A ground-state bootstrap for a spin-½ chain with XXZ, XX, ZX and ZZ terms

Each site n ∈ ℤ has a spin ½, with Pauli matrices Xₙ, Yₙ, Zₙ, and

H = Σₙ [−XₙXₙ₊₁Zₙ₊₂ − XₙXₙ₊₁ + 0.5 (ZₙXₙ₊₁ + ZₙZₙ₊₁)].

Without a trial state, bound ⟨ZₙZₙ₊₁⟩ and the energy per site, e, in every translation-invariant ground state.

Bounds are rounded outwards (lower ones down, upper ones up). Widths and percentages come from the printed bounds.

A ground state is stationary and no local operator A can lower its energy, so ⟨[H, A]⟩ = 0 and ⟨A†[H, A]⟩ ≥ 0. Here

[H, Xₙ] = 2i(0.5Zₙ₋₁Yₙ + 0.5YₙXₙ₊₁ + 0.5YₙZₙ₊₁ − Xₙ₋₂Xₙ₋₁Yₙ),
[H, Yₙ] = 2i(−Xₙ₋₁Zₙ − 0.5Zₙ₋₁Xₙ + 0.5Zₙ₋₁Zₙ − 0.5XₙXₙ₊₁ − 0.5XₙZₙ₊₁ − ZₙXₙ₊₁ + Xₙ₋₂Xₙ₋₁Xₙ − Xₙ₋₁ZₙZₙ₊₁ − ZₙXₙ₊₁Zₙ₊₂),
[H, Zₙ] = 2i(Xₙ₋₁Yₙ − 0.5Zₙ₋₁Yₙ + YₙXₙ₊₁ + Xₙ₋₁YₙZₙ₊₁ + YₙXₙ₊₁Zₙ₊₂).

A semidefinite program over locally translation-invariant density matrices on four spins gives only ⟨ZₙZₙ₊₁⟩ ≥ −1. Each line adds one equation, or the real part of one inequality, rescaled and with its strings translated to the origin. It was picked for its gain and brevity, from up to 12 violated ones tried at that step. Its value at the previous optimum and the program's new bound follow.
- A = 2Z₁ − Z₂ − 2iY₁X₂: ⟨16Z₁ − 36X₁X₂ − 4X₁Z₂ − 8Y₁Y₂ + 17Z₁X₂ + 16X₁X₃ − 8Z₁X₃ − 36X₁X₂Z₃ − 8Y₁Y₂Z₃ − 8Z₁Z₂Z₃⟩ ≤ −16 (was 0.00), and now ⟨ZₙZₙ₊₁⟩ ≥ −0.947.
- A = X₁Y₂: ⟨2Z₁ + 2Z₁Z₂ − 2X₁X₃ + X₁X₂X₃ + X₁X₂Z₃ + 2X₁Z₂X₃ − Z₁Y₂Y₃ + 2X₁X₂Y₃Y₄ + 2X₁Z₂X₃Z₄⟩ = 0 (was −1.97), and now ⟨ZₙZₙ₊₁⟩ ≥ −0.933.
- A = Z₁Y₂X₃: ⟨X₁X₂ + 2Z₁Z₂ + 2Y₁Z₂Y₃ + 2Z₁Z₂Z₄ − 2X₁Y₂Y₃X₄ − Z₁Y₂Y₃Z₄⟩ = 0 (was −3.26), and now ⟨ZₙZₙ₊₁⟩ ≥ −0.733.
- A = Z₁Y₂: ⟨X₁ − Z₁ − 2X₁Y₂Y₃ + Z₁X₂X₃ + Z₁X₂Z₃ + Z₁Y₂Y₃ + 2Z₁Z₂X₃ + 2Z₁Z₂X₃Z₄⟩ = 0 (was −1.12), and now ⟨ZₙZₙ₊₁⟩ ≥ −0.708.

Starting afresh from ⟨ZₙZₙ₊₁⟩ ≤ 1:
- A = 2X₂ − Z₂ − 2iZ₁Y₂: ⟨18X₁X₂ + 2X₁Z₂ − 15Z₁X₂ − 18Z₁Z₂ − 8Z₁Z₃ + 4X₁X₂X₃ + 20X₁X₂Z₃ + 4X₁Z₂Z₃ + 4Z₁X₂Z₃ + 8Z₁X₃Z₄⟩ ≥ 12 (was −26.00), and now ⟨ZₙZₙ₊₁⟩ ≤ 0.557.
- A = Z₁Y₂X₃: ⟨X₁X₂ + 2Z₁Z₂ + 2Y₁Z₂Y₃ + 2Z₁Z₂Z₄ − 2X₁Y₂Y₃X₄ − Z₁Y₂Y₃Z₄⟩ = 0 (was 1.87), and now ⟨ZₙZₙ₊₁⟩ ≤ 0.501.
- A = Y₁: ⟨X₁X₂ + 3X₁Z₂ + 3Z₁X₂ − Z₁Z₂ − 2X₁X₂X₃ + 2X₁Z₂Z₃ + 2Z₁X₂Z₃⟩ = 0 (was −1.13), and now ⟨ZₙZₙ₊₁⟩ ≤ 0.473.
- A = X₁ + 2X₂ − iZ₁Y₂: ⟨X₁X₂ + X₁Z₂ + 2Y₁Y₂ − 4Z₁X₂ − 6Z₁Z₂ − 2Z₁X₃ − 2Z₁Z₃ + 6X₁X₂Z₃⟩ ≥ 2 (was 0.60), and now ⟨ZₙZₙ₊₁⟩ ≤ 0.448.

Starting afresh from e ≤ 1.417:
- A = 3Y₁ + iZ₁X₂: ⟨6Z₁ − 20X₁X₂ + 3Y₁Y₂ + 10Z₁X₂ + 10Z₁Z₂ + 6X₁X₃ − 3Z₁X₃ − 28X₁X₂Z₃⟩ ≤ −6 (was 39.96), and now e ≤ 0.182.
- A = X₂ − iZ₁Y₂: ⟨2X₁X₂ − 2Z₁X₂ − 2Z₁Z₂ − Z₁X₃ − Z₁Z₃ + 2X₁X₂Z₃⟩ ≥ 1 (was −1.90), and now e ≤ 0.002.
- A = Y₁Z₂ + 2Z₁Y₂: ⟨20X₁X₂ + 4Y₁Y₂ − 13Z₁X₂ − 10Z₁Z₂ + 16X₁X₃ − 4Z₁X₃ + 14X₁X₂Z₃ + 8X₁X₃Z₄⟩ ≥ 0 (was −16.04), and now e ≤ −0.076.

The state may be averaged over complex conjugation and over the Pauli strings that commute with H, which settles many equations. With the remaining ones that fit the window (for single strings A within it), and the inequalities of all A on k adjacent spins, the bounds are as follows. Widths are those of e, relative to the estimate |e| ≈ 1.41148 from the trial state below.

spins | k | equations | ⟨ZₙZₙ₊₁⟩ | e | width / |e| | time
3 | 1 | 1 | −0.997 to 0.705 | −1.576 to 0.279 | 131% | 0.09 s
4 | 2 | 6 | −0.692 to 0.286 | −1.424 to −0.538 | 63% | 0.2 s
5 | 3 | 28 | −0.587 to 0.031 | −1.4149 to −0.883 | 38% | 2 s
6 | 3 | 121 | −0.546 to −0.010 | −1.413 to −0.903 | 36% | 32 s

A matrix-product state of bond dimension 32 has ⟨ZₙZₙ₊₁⟩ = −0.1706 and proves e ≤ −1.41148. On five spins:

conditions | ⟨ZₙZₙ₊₁⟩
equations only | −0.653 to 0.898
equations, k = 1 | −0.653 to 0.466
equations, k = 2 | −0.646 to 0.211
equations, k = 3 | −0.587 to 0.031
e ≤ −1.41148 only | −0.277 to −0.129
equations, k = 3, e ≤ −1.41148 | −0.222 to −0.162

The interval from commutators, of width 0.618, is 4.2 times wider than the one from the trial energy, of width 0.148. On five spins positivity alone gives e ≥ −1.4149, and commutators add nothing to these digits. Without a trial state, the best bounds are −0.546 ≤ ⟨ZₙZₙ₊₁⟩ ≤ −0.010 and −1.413 ≤ e ≤ −0.903. They come from the first table's row for six spins. The programs' certificates are not printed.